Sum-rule bounds on the polarizability of H₂CNF

H₂CNF has a symmetric H₂C–N unit in the yz plane, with z pointing from C to N, and F turned about z by τ from the +y side. It has C–H = 1.10 Å, C–N = 1.27 Å, N–F = 1.39 Å, ∠HCN = 119°, ∠CNF = 109° and τ = 0°. Ĥ is the Coulomb Hamiltonian of 8 electrons (16 more are frozen) in 8 orbitals: 1a″² 9a′² 10a′² 2a″² of Hartree–Fock (RHF) in aug-cc-pVDZ, and the 4 virtual combinations spanning their coupled response to an electric field along z. Its rounded integrals define a finite-basis problem, not the continuum one. Energies are in Eh, with totals counted from E(RHF) = −192.847 Eh. The Fock levels are 1a″ −0.692 (82% on F), 9a′ −0.603 (44% on F), 10a′ −0.497 (64% on N), 2a″ −0.464 (44% on N), v₁ 0.112, v₂ 0.240, v₃ 0.463 and v₄ 0.806. Percentages are uncertified weights of orbitals on sets of like atoms and, below, of vectors in excitations i → a of the RHF determinant (only the largest are listed).

ψ is the lowest of 900 ¹A′ states (in Cs). An excited state n, at ω above it, has strength s = |⟨n|Z|ψ⟩|², where Z sums the electrons' coordinates. Bound α_zz = 2Σs/ω in atomic units, from the sums m_k = Σsωᵏ, which are expectation values in ψ, and a sharp floor under ω. Bounds are rounded outwards. Widths are taken from the printed bounds; other table entries, intermediate steps and diagnostics use unrounded values.

Z takes ψ into 899 excited ¹A′ states, as 38% 2a″ → v₁, 19% 10a′ → v₂ and 17% 9a′ → v₂. The lowest (92% 2a″ → v₁) has ω ≥ Δ = 0.377. Both ψ and Δ come from an untimed diagonalization, and are then verified. The sums are m₀ = 5.28933, m₁ = 2.89514, m₂ = 1.80459 and m₃ = 1.31866. Putting every ω at Δ gives Unsöld's α_zz ≤ 2m₀/Δ = 10.579/0.377 ≈ 28.1. The mean is a₁ = m₁/m₀ = 0.54735, so by convexity α_zz ≥ 10.579/0.54735 ≈ 19.3. With the variance b₁² = m₂/m₀ − a₁² ≈ 0.04158, the worst case is a 2×2 matrix with elements a₁, b₁ and a* that has one level at Δ. That needs a* = 0.377 + 0.04158/(0.54735 − 0.377) ≈ 0.6211, so α_zz ≤ 10.579/(0.54735 − 0.04158/0.6211) ≈ 22.1. From m₃ the true element is a₂ ≈ 0.9573, and 10.579/(0.54735 − 0.04158/0.9573) ≈ 20.99 is a lower bound again. In general the sums through m_2k fix k Lanczos steps, and α_zz = 2m₀/(a₁ − b₁²/(a₂ − b₂²/…)). As the derivatives of 1/ω alternate in sign, this is too low when cut off after a_k (Gauss), and too high when closed by the a* that puts a pole at Δ (Radau):
k | a_k | b_k | a* | α_zz ≥ | ≤ | width/middle
1 | 0.5474 | 0.2039 | 0.6211 | 19.3 | 22.1 | 14%
2 | 0.9573 | 0.4163 | 0.8924 | 20.99 | 21.47 | 2.3%
3 | 1.648 | 0.7546 | 1.131 | 21.21 | 21.34 | 0.61%
4 | 1.544 | 0.6156 | 1.294 | 21.295 | 21.322 | 0.13%
5 | 2.248 | 1.034 | 1.497 | 21.3083 | 21.3163 | 0.038%
6 | 2.660 | 1.384 | 2.024 | 21.3118 | 21.3148 | 0.014%

The 6 steps take 6 ms. At k = 2, Gauss puts the rounded strengths 4.520 at 0.463 and 0.770 at 1.041, and Radau 2.456 at 0.377, 2.655 at 0.650 and 0.178 at 1.370. The uncertified spectrum's main lines are 1.53 at 0.377 (92% 2a″ → v₁), 1.15 at 0.444 (89% 10a′ → v₂) and 1.20 at 0.576 (88% 9a′ → v₂). Radau's pole at Δ gives 61% of its bound, and the real level 38% of α_zz. The upper side has 32% of the unrounded slack. The oscillator strengths sum to 2m₁ = 5.79, against 8 active electrons.

For comparison, coupled Hartree–Fock with all electrons and all of aug-cc-pVDZ gives α_zz = 29.4 (uncertified). At a frequency ν < 0.377, 2/ω becomes 1/(ω − ν) + 1/(ω + ν). At k = 6, the ν² coefficient of α_zz lies in [104.44, 104.79], and α_zz(ν) in:
ν | k = 1 | k = 2 | k = 6
0.11 | [20.1, 23.7] | [22.17, 22.92] | [22.6687, 22.6776]
0.23 | [23.4, 32.4] | [27.4, 30.4] | [29.27, 29.39]
0.34 | [31.4, 95.3] | [43.9, 81.4] | [61.7, 69.1]